Stretching zero-point energy of AsF₂

Consider the 2 bonds of AsF₂, leaving out all other motion: 1 and 2 are As–F (1.744 Å, a = 1.83 Å⁻¹). With Δrᵢ a bond's extension and aᵢ its Morse parameter, let xᵢ = aᵢΔrᵢ ∈ ℝ, pᵢ = −i∂/∂xᵢ and yᵢ = 1 − exp(−xᵢ). Wilson's kinetic matrix and B3LYP/def2-TZVPP force constants, rounded and without couplings under 0.4%, give symmetric matrices g and f. In cm⁻¹, H = p·gp + y·fy, with

p·gp = 3.73(p₁² + p₂²) − 0.18p₁p₂,
y·fy = 31100(y₁² + y₂²) + 4000y₁y₂.

Bound its lowest eigenvalue E. All claims are about this model, not about experiment.

Bounds, including any figure marked "at least" or "at most", are rounded outwards (lower ones down, upper ones up); within lower bounds, ε and d·η/2 are rounded up, and the bonds' energies down, while the full N is shrunk slightly. The percentages below come from the printed numbers.

Uncoupled, each bond would be a Morse oscillator with energy √(gᵢᵢfᵢᵢ) − gᵢᵢ/4, in all 2·339.6596 = 679.3192. Since |2gᵢⱼpᵢpⱼ| ≤ ε(gᵢᵢpᵢ² + gⱼⱼpⱼ²) for ε = |gᵢⱼ|/√(gᵢᵢgⱼⱼ), and likewise for f, paying for the cross terms leaves the shares (0.975, 0.975) of the gᵢᵢ and (0.935, 0.935) of the fᵢᵢ. So E ≥ 2·324.28 = 648.56, and with one quantum in bond 1 the next level is at least 1291.67.

Completing a square with any vector field F(x) gives p·gp ≥ div F − F·g⁻¹F. Take F = N(y − η) for a matrix N with diagonal d, so that div F = Σdᵢ(1 − yᵢ), and put η = f⁻¹d/2. What remains is a quadratic form, and

E ≥ tr N − d·η/2 whenever f − Nᵀg⁻¹N ⪰ 0.

For N = diag(333.4, 333.4) that matrix has the pivots 1280, 3.37, and E ≥ 666.8 − 1.68. The choice N = √(gf) makes the matrix vanish. Its trace is half the sum of the harmonic frequencies 666.8, 694.2, which before their rounding is at least 680.5177. It has d = (340.26, 340.26) and η = (0.00514, 0.00514), whose unrounded values give d·η/2 ≤ 1.7489. A rounded version that passes the test exactly is N = [340.25, 6.85; 6.85, 340.25], which gives 678.751.

From above, take the product of exp(−bᵢ(1 − mᵢ)xᵢ + bᵢyᵢ), with b = (91.31, 91.31) and means ⟨y⟩ = m = (0.00514, 0.00514). Its energy is 338.836 (kinetic) + 338.847 (variances) + 1.749 (m·fm). Ritz's method multiplies it by polynomials in y. Each distance below is to the best opposite bound, 678.770106 or 678.770107, relative to the anharmonic correction 1.7489.

method | bound | distance | time
N diagonal | ≥ 665.12 | 780% | 20 ms
N full (4 entries) | ≥ 678.7688 | 0.075% | <1 ms
degree 0 (1 function) | ≤ 679.44 | 38% | 10 ms
degree 2 (6 functions) | ≤ 678.7734 | 0.19% | 10 ms
degree 4 (15 functions) | ≤ 678.770118 | 0.00069% | 10 ms
degree 6 (28 functions) | ≤ 678.770107 | 5.7×10⁻⁵% | 10 ms

Temple's inequality, with the variance 6.954×10⁻⁵ at degree 6 and the next level's bound 1291.67, gives E ≥ 678.770106. That beats the full N. So 678.770106 ≤ E ≤ 678.770107 for AsF₂, and the uncoupled value is too high by at least 0.54.

Relative to the diagonal, bonds 1 and 2 are coupled by −0.024 in g and 0.064 in f, and their y's have correlation −0.044 in the Ritz state. Ignoring it costs at most 14 from below (N diagonal) and at most 0.67 from above (a product).

Gaps and ratios use the printed bounds unless stated. Intermediate decimals and uncertified values are each rounded from full precision. The final lower bound is from Temple's inequality. The rounded N that is printed proves less.